Zero-range trimers of one atom each of ¹³³Cs, ⁸⁷Rb and ²³Na

One atom each of ¹³³Cs, ⁸⁷Rb and ²³Na are at rest in the continuum, with orbital angular momentum L = 0. Units are such that ħ²/2m = 23/133, 23/87 and 1. The ¹³³Cs–⁸⁷Rb, ¹³³Cs–²³Na and ⁸⁷Rb–²³Na pairs have zero-range s-wave forces, which act only while the third particle's wave number q is below Λ = 1. The scattering length is a₁ = −50, −100, −3000, ∞, 5000, 100 or 40 for the first, with a₂ = 30 and a₃ = −10. Enclose the trimers' energies E = −B.

Bounds and ranges are rounded outwards (lower ends down, upper ends up), with λ and each entry of Schur's maximum rounded up. Percentage excesses come from the printed bounds.

Counting levels. Below the dimer threshold, the number of levels under −B equals the number of eigenvalues above 1 of the Skorniakov–Ter-Martirosian kernel K(q, q′) on 0 < q < Λ (Birman–Schwinger). With k = ħ²/2m, a pair ij and its spectator l have kinetic energy κp² + νq², where κ = kᵢ + kⱼ and ν = kₗ + kᵢkⱼ/κ, and d(q) is the pair's inverse scattering amplitude. Passing a particle k from a pair κ to a pair κ′ contributes w/(π sin φ) times the Legendre function Q₀(z) = artanh(1/z), where sin φ = k/√(κκ′) and w counts the exchanges:
¹³³Cs–⁸⁷Rb has κ ≈ 0.4373 and ν ≈ 1.105, so d₁(q) = √(2.526q² + 2.287B) − 1/a₁;
¹³³Cs–²³Na has κ = 156/133 and ν ≈ 0.4118, so d₂(q) = √(0.3511q² + (133/156)B) − 1/a₂;
⁸⁷Rb–²³Na has κ = 110/87 and ν ≈ 0.3820, so d₃(q) = √(0.3021q² + (87/110)B) − 1/a₃;
w = 1 and sin φ ≈ 0.2415 give K₁₂ ≈ 1.318 Q₀[((156/133)q² + 0.4373q′² + B)/((46/133)qq′)]/√(d₁(q) d₂(q′));
w = 1 and sin φ ≈ 0.3555 give K₁₃ ≈ 0.8953 Q₀[((110/87)q² + 0.4373q′² + B)/((46/87)qq′)]/√(d₁(q) d₃(q′));
w = 1 and sin φ ≈ 0.8212 give K₂₃ ≈ 0.3876 Q₀[((110/87)q² + (156/133)q′² + B)/(2qq′)]/√(d₂(q) d₃(q′)).
K is symmetric, and its other blocks vanish. These decimals are rounded, and everything is calculated from the unrounded κ, ν and sin φ.

Scale invariance. At B = 1/a = 0 and without the cut-off, each block multiplies q^(is − 1/2) by 2w sinh(φs)/[s sin 2φ cosh(πs/2)], with q measured in units of √κ. At s = 0 these form the matrix [0, 1.0408, 1.0938; 1.0408, 0, 2.0558; 1.0938, 2.0558, 0], whose top eigenvalue is at most λ = 2.855. It falls to 1 at s₀ ∈ [1.17752, 1.17753], so when every a is infinite there is an Efimov tower, with energy ratios tending to exp(2π/s₀) ≈ 207.7. Since Q₀ is positive and falls as B grows, Schur's test rules out levels below −B if d(q) ≥ λq√(ν/κ) for all q < Λ. Take a₁ = 40, where the threshold is at B ≈ 0.001303. The worst q is Λ, so B ≤ max of κ(λΛ√(ν/κ) + 1/a)² − νΛ², that is of 8.00, 3.08 and 2.35.

Sharper tests. A trace of K² or K⁴ below 1 also excludes levels. For two-sided bounds, K is interpolated at n Gauss points on each of about 7 panels (more at shallower depths). Analyticity bounds the error in the Hilbert–Schmidt norm by a δ ∝ 3⁻ⁿ, and no eigenvalue moves by more. For the lowest level:
test | B ≥ | B ≤ | its excess over the best lower bound | time
Schur's test | – | 8.00 | 21562% | <0.01 s
tr K² < 1 | – | 0.0799 | 116% | 0.1 s
tr K⁴ < 1 | – | 0.0456 | 23% | 0.2 s
n = 7, δ ≈ 0.097 | 0.022 | 0.059 | 60% | 0.2 s
n = 10, δ ≈ 0.0036 | 0.0362 | 0.0376 | 1.8% | 0.2 s
n = 14, δ ≈ 4.5×10⁻⁵ | 0.036922 | 0.036939 | 0.023% | 0.3 s
n = 19, δ ≈ 1.8×10⁻⁷ | 0.03693060 | 0.03693075 | 0.00041% | 0.4 s
At that level K's largest eigenvalues in size are about 1.000, −0.713, −0.291, 0.191 and −0.152; all but the 1 are slack in the traces. The leading eigenvector is 22% ¹³³Cs–⁸⁷Rb, 40% ¹³³Cs–²³Na and 38% ⁸⁷Rb–²³Na. As the depth below threshold shrinks, the three highest eigenvalues rise (uncertified; the trace runs over all, unrounded):
depth | first | second | third | tr K²
4 | 0.0347 | 0.00018 | 2.1×10⁻⁶ | 0.001946
0.4 | 0.3373 | 0.0203 | 0.00200 | 0.1826
0.04 | 0.9695 | 0.1786 | 0.0403 | 1.554
0.004 | 1.461 | 0.4549 | 0.1452 | 3.767
0.0004 | 1.727 | 0.6804 | 0.2505 | 5.643
4×10⁻⁶ | 1.876 | 0.8176 | 0.3145 | 7.003
4×10⁻⁸ | 1.893 | 0.8322 | 0.3210 | 7.166

The spectrum, with n = 19 (14 for the last column) and up to five levels. Depths are measured from the threshold.
a₁ | threshold B | depths of the levels | any other is shallower than
−50 | 0.001303 | [0.03336, 0.03337] | 1×10⁻⁷
−100 | 0.001303 | [0.03384, 0.03385] | 1×10⁻⁷
−3000 | 0.001303 | [0.03431, 0.03432] | 1×10⁻⁷
∞ | 0.001303 | [0.03433, 0.03434] | 1×10⁻⁷
5000 | 0.001303 | [0.03434, 0.03435] | 1×10⁻⁷
100 | 0.001303 | [0.03483, 0.03484] | 1×10⁻⁷
40 | 0.001303 | [0.03562, 0.03563] | 1×10⁻⁷